Bounds from concavity in the Kondo lattice model on a chain with four-rings and three sites per cell at n = 1

Spin-½ electrons move on an infinite one-dimensional lattice with sites A, B and C in each cell. Each site i also has a localized spin ½, labelled i′. Each cell's bonds, with the far end's cell offset in brackets, are of three types:
  α: A–B
  β: A–C, B–C(1)
  γ: A–A(1), B–B(1)
Coordination numbers are 4 for A and B, and 2 for C.

  H = −Σ_bonds t T_ij + Σ_sites J_K S_i·S_i′,

with T_ij = Σ_σ (c†_iσ c_jσ + h.c.) and S_i the spin at i. Here t = 1 and J_K = 4. There is n = 1 electron per site, and e is the ground-state energy per site. What do energy bounds at other values of J_K prove about w = ⟨∂H/∂J_K⟩ per site, in any ground state at J_K = 4?

Bounds on e and w are rounded outwards (lower ones down, upper ones up). Gaps come from the printed numbers.

Here w = (2/3)⟨S_i·S_i′ on A and B⟩ + (1/3)⟨S_i·S_i′ on C⟩, averaged over equivalent terms. The ground state at J_K = 4 is a trial state at any other J_K, so e(J_K) ≤ e(4) + (J_K − 4)w. A lower bound at a larger J_K therefore limits w from below, and one at a smaller J_K from above.

Lower bounds come from Anderson's argument. In a symmetry-averaged state equivalent terms have equal means, so one cell of H has the same mean as any cluster operator h with the same total coefficient for each type of term. That mean is at least the lowest level of h over all particle numbers, or the sum of these if several clusters share h. The equivalent sites are A ~ B. The coefficients are optimized on the sites A0 B0 C0 (I) and A0 B0 A1 (II), and then on A0 A1 B1 C1 A2, there with T_ij and S_i·S_j allowed on further pairs, in 7 s a point. Sites are named by position, so B1 is site B of cell 1. Upper bounds are from matrix-product states of bond dimension up to 56. The gap between the two is given relative to the energy that the upper bound gains over uncorrelated sites, filled at random so as to minimize just the on-site terms.

At J_K = 4, with sites numbered from 1 as listed, the coefficients on three sites round to
  h on I = −0.31 T_12 − 2 T_13 + 1.97 S_1·S_1′ + 4 S_3·S_3′.
  h on II = −0.69 T_12 − 2 T_13 + 5.58 S_1·S_1′ + 0.45 S_3·S_3′.
With 0, 1, 2, … electrons the lowest levels are about 0.00, −4.07, −5.575, −5.580, −5.575, −4.07, 0.00 on I; 0.00, −5.07, −5.681, −5.684, −5.681, −5.07, 0.00 on II. The proved minima give e ≥ [−5.5799 − 5.6838]/3 ≥ −3.755.

At J_K = 8, the coefficients on three sites round to
  h on I = −0.26 T_12 − 2 T_13 + 3.97 S_1·S_1′ + 8 S_3·S_3′.
  h on II = −0.74 T_12 − 2 T_13 + 11.81 S_1·S_1′ + 0.22 S_3·S_3′.
The levels are about 0.00, −6.67, −9.471, −9.471, −9.471, −6.67, 0.00 on I; 0.00, −9.34, −9.555, −9.555, −9.555, −9.34, 0.00 on II. The proved minima give e ≥ [−9.4715 − 9.5555]/3 ≥ −6.343.

The table's other lower bounds, including all those on 5 sites, come from separate certificates that are not shown. Unless stated otherwise, what follows uses the better lower bound in each row.
J_K | lower bound, 3 sites | lower bound, 5 sites | upper bound | uncorrelated sites | gap
0 | −2.749 | −1.764 | – | – | –
1 | −2.798 | −1.921 | – | – | –
2 | −2.960 | −2.224 | −2.009 | −1.500 | 42%
3 | −3.281 | −2.716 | – | – | –
4 | −3.755 | −3.335 | −3.275 | −3.000 | 22%
6 | −4.973 | −4.716 | – | – | –
8 | −6.343 | −6.160 | −6.138 | −6.000 | 16%
12 | −9.222 | −9.106 | – | – | –
16 | −12.165 | −12.079 | – | – | –

The chords from J_K = 4 are:
  to 0: w ≤ (−3.275 + 1.764)/4 ≤ −0.377
  to 1: w ≤ (−3.275 + 1.921)/3 ≤ −0.451
  to 2: w ≤ (−3.275 + 2.224)/2 ≤ −0.525
  to 3: w ≤ (−3.275 + 2.716) ≤ −0.559
  to 6: w ≥ (−4.716 + 3.275)/2 ≥ −0.721
  to 8: w ≥ (−6.160 + 3.275)/4 ≥ −0.722
  to 12: w ≥ (−9.106 + 3.275)/8 ≥ −0.729
  to 16: w ≥ (−12.079 + 3.275)/12 ≥ −0.734
So −0.721 ≤ w ≤ −0.559, from J_K = 6 and 3. The trial state has −0.684 (uncertified). With three sites the range is −0.741 to −0.159.

At J_K = 2 the best chords go to 4 and 0: w ≥ (−3.335 + 2.009)/2 ≥ −0.663 and w ≤ (−2.009 + 1.764)/2 ≤ −0.122, against −0.551 in the trial state.
At J_K = 8 the best chords go to 12 and 6: w ≥ (−9.106 + 6.138)/4 ≥ −0.742 and w ≤ (−6.138 + 4.716)/2 ≤ −0.711, against −0.733 in the trial state.
Thus w falls by at least 0.048 from J_K = 2 to 8. Concavity also fills in the table: e(5) is at least the average of −3.335 and −4.716, so at least −4.026, and at most −3.275 + 1 × (−0.559) ≤ −3.834.